Testing a local energy checked on a grid for a quadratic-plus-quartic potential in three dimensions

(a) A particle in three dimensions has H = −∇² + V with V = r⁴ + 2r² (ħ²/2m = 1). E₀ is its lowest energy. The ground state has no node, so work among radial states. Here ∇²ψ = ψ″ + 2ψ′/r, with weight r². Let C be the least value of Hξ/ξ at r = 1/2, 1, 3/2 and 2, where ξ > 0 has −ξ′/ξ = r²/2 + 3r/2. Prove or refute the claim E₀ ≥ C.
(b) As in (a), with V = 2r⁴ + 2r² and −ξ′/ξ = 2r²/3 + 5r/3.

Bounds are rounded outwards (lower ones down, upper ones up), and in the proof C is rounded towards E₀. Gaps and percentages come from the rounded numbers as printed.

(a) The local energy is r⁴ + 2r² + (2r + 9/2) − (r⁴/4 + 3r³/2 + 9r²/4) = 3r⁴/4 − 3r³/2 − r²/4 + 2r + 9/2, with the values
  r = 1/2: 3/64 − 3/16 − 1/16 + 1 + 9/2 = 339/64
  r = 1: 3/4 − 3/2 − 1/4 + 2 + 9/2 = 11/2
  r = 3/2: 243/64 − 81/16 − 9/16 + 3 + 9/2 = 363/64
  r = 2: 12 − 12 − 1 + 4 + 9/2 = 15/2
so C = 339/64 < 5.2969. But as r → 0 it tends to 9/2, which is lower, so Barta's inequality with ξ does not give C.

For real W(r), integrating ‖ψ′ + Wψ‖² by parts gives H = A†A + U, with A = d/dr + W and U = V + div W − W², where div W = W′ + 2W/r (it is enough to treat ψ that vanish near r = 0). As A†A ≥ 0, E₀ ≥ inf U, and a number lies under U if the difference can be written with no negative term. With W = kr² + br + a, U = (1 − k²)r⁴ − 2bkr³ + (−2ak − b² + 2)r² + (4k − 2ab)r + 3b − a² + 2a/r, and inf U is largest near a = 0.103, b = 1.42 and k = 0.514. For W = r²/2 + 7r/5 + 1/8,
  div W = 2r + 21/5 + 1/(4r) and W² = r⁴/4 + 7r³/5 + 417r²/200 + 7r/20 + 1/64
  U = 3r⁴/4 − 7r³/5 − 17r²/200 + 33r/20 + 1339/320 + 1/(4r)
  r(U − 16/3) = 3r⁵/4 − 7r⁴/5 − 17r³/200 + 33r²/20 − 1103r/960 + 1/4 = (r − 1)²[(r − 1/2)²(3r/4 + 17/20) + 13r/960 + 3/80] + 67r³/4800 + r²/480 ≥ 0
so E₀ ≥ 16/3 > 5.3333. That exceeds C, so the claim is true here.

Upper bound. The mean energy of any trial state is at least E₀. The state ψ = e^(−ar²/2) has ⟨rⁿ⁺²⟩/⟨rⁿ⟩ = (n + 3)/(2a), and kinetic energy 3a/2. So ⟨H⟩ = 3a/2 + 15/(4a²) + 3/a, which has a minimum near a = 2.09, and a = 2 gives E₀ ≤ 3 + 15/16 + 3/2 = 87/16 = 5.4375.

A more flexible state does better. Take ψ = (1 + 11r²/20)φ with φ = e^(−11r²/8), so that ψ′/φ = −121r³/80 − 33r/20. Averaging over the normalized φ², ⟨rⁿ⁺²⟩/⟨rⁿ⟩ = 2(n + 3)/11, so ⟨r²⟩ = 6/11, ⟨r⁴⟩ = 60/121, ⟨r⁶⟩ = 840/1331 and ⟨r⁸⟩ = 15120/14641. Then
  norm = ⟨121r⁴/400 + 11r²/10 + 1⟩ = 3/20 + 3/5 + 1 = 7/4
  kinetic = ⟨14641r⁶/6400 + 3993r⁴/800 + 1089r²/400⟩ = 231/160 + 99/40 + 297/200 = 4323/800
  potential = ⟨121r⁸/400 + 341r⁶/200 + 16r⁴/5 + 2r²⟩ = 189/605 + 651/605 + 192/121 + 12/11 = 492/121
and E₀ ≤ (4323/800 + 492/121)/(7/4) < 5.4114.

So 5.3333 ≤ E₀ ≤ 5.4114, a gap of 1.4% of the zero-point energy. Numerically (uncertified) E₀ ≈ 5.40983. On the same scale the lower bound misses it by 1.4%, and the upper bounds 5.4375 and 5.4114 by 0.51% and 0.029%. C ≈ 5.29688 lies below the numerical E₀ by 2.1% of that scale.

(b) The local energy is 2r⁴ + 2r² + (8r/3 + 5) − (4r⁴/9 + 20r³/9 + 25r²/9) = 14r⁴/9 − 20r³/9 − 7r²/9 + 8r/3 + 5, with the values
  r = 1/2: 7/72 − 5/18 − 7/36 + 4/3 + 5 = 143/24
  r = 1: 14/9 − 20/9 − 7/9 + 8/3 + 5 = 56/9
  r = 3/2: 63/8 − 15/2 − 7/4 + 4 + 5 = 61/8
  r = 2: 224/9 − 160/9 − 28/9 + 16/3 + 5 = 43/3
so C = 143/24 < 5.9584. But as r → 0 it tends to 5, which is lower, so Barta's inequality with ξ does not give C.

With W = kr² + br + a, U = (2 − k²)r⁴ − 2bkr³ + (−2ak − b² + 2)r² + (4k − 2ab)r + 3b − a² + 2a/r, and inf U is largest near a = 0.136, b = 1.49 and k = 0.804. For W = 5r²/6 + 17r/12 + 1/6,
  div W = 10r/3 + 17/4 + 1/(3r) and W² = 25r⁴/36 + 85r³/36 + 329r²/144 + 17r/36 + 1/36
  U = 47r⁴/36 − 85r³/36 − 41r²/144 + 103r/36 + 38/9 + 1/(3r)
  r(U − 433/72) = 47r⁵/36 − 85r⁴/36 − 41r³/144 + 103r²/36 − 43r/24 + 1/3 = (r − 1)²[(r − 1/2)²(47r/36 + 5/9) + (r − 31/72)² + 11/2592] + (529/5184)(r − 5/23)² ≥ 0
so E₀ ≥ 433/72 > 6.0138. That exceeds C, so the claim is true here.

Upper bound. The state ψ = e^(−ar²/2) has ⟨rⁿ⁺²⟩/⟨rⁿ⟩ = (n + 3)/(2a), and kinetic energy 3a/2. So ⟨H⟩ = 3a/2 + 15/(2a²) + 3/a, which has a minimum near a = 2.46, and a = 5/2 gives E₀ ≤ 15/4 + 6/5 + 6/5 = 123/20 = 6.15.

A more flexible state does better. Take ψ = (1 + 3r²/4)φ with φ = e^(−27r²/16), so that ψ′/φ = −81r³/32 − 15r/8. Averaging over the normalized φ², ⟨rⁿ⁺²⟩/⟨rⁿ⟩ = 4(n + 3)/27, so ⟨r²⟩ = 4/9, ⟨r⁴⟩ = 80/243, ⟨r⁶⟩ = 2240/6561 and ⟨r⁸⟩ = 8960/19683. Then
  norm = ⟨9r⁴/16 + 3r²/2 + 1⟩ = 5/27 + 2/3 + 1 = 50/27
  kinetic = ⟨6561r⁶/1024 + 1215r⁴/128 + 225r²/64⟩ = 35/16 + 25/8 + 25/16 = 55/8
  potential = ⟨9r⁸/8 + 33r⁶/8 + 5r⁴ + 2r²⟩ = 1120/2187 + 3080/2187 + 400/243 + 8/9 = 3248/729
and E₀ ≤ (55/8 + 3248/729)/(50/27) = 66079/10800 < 6.1185.

So 6.0138 ≤ E₀ ≤ 6.1185, a gap of 1.7% of the zero-point energy. Numerically (uncertified) E₀ ≈ 6.11589. On the same scale the lower bound misses it by 1.7%, and the upper bounds 6.1500 and 6.1185 by 0.56% and 0.043%. C ≈ 5.95833 lies below the numerical E₀ by 2.6% of that scale.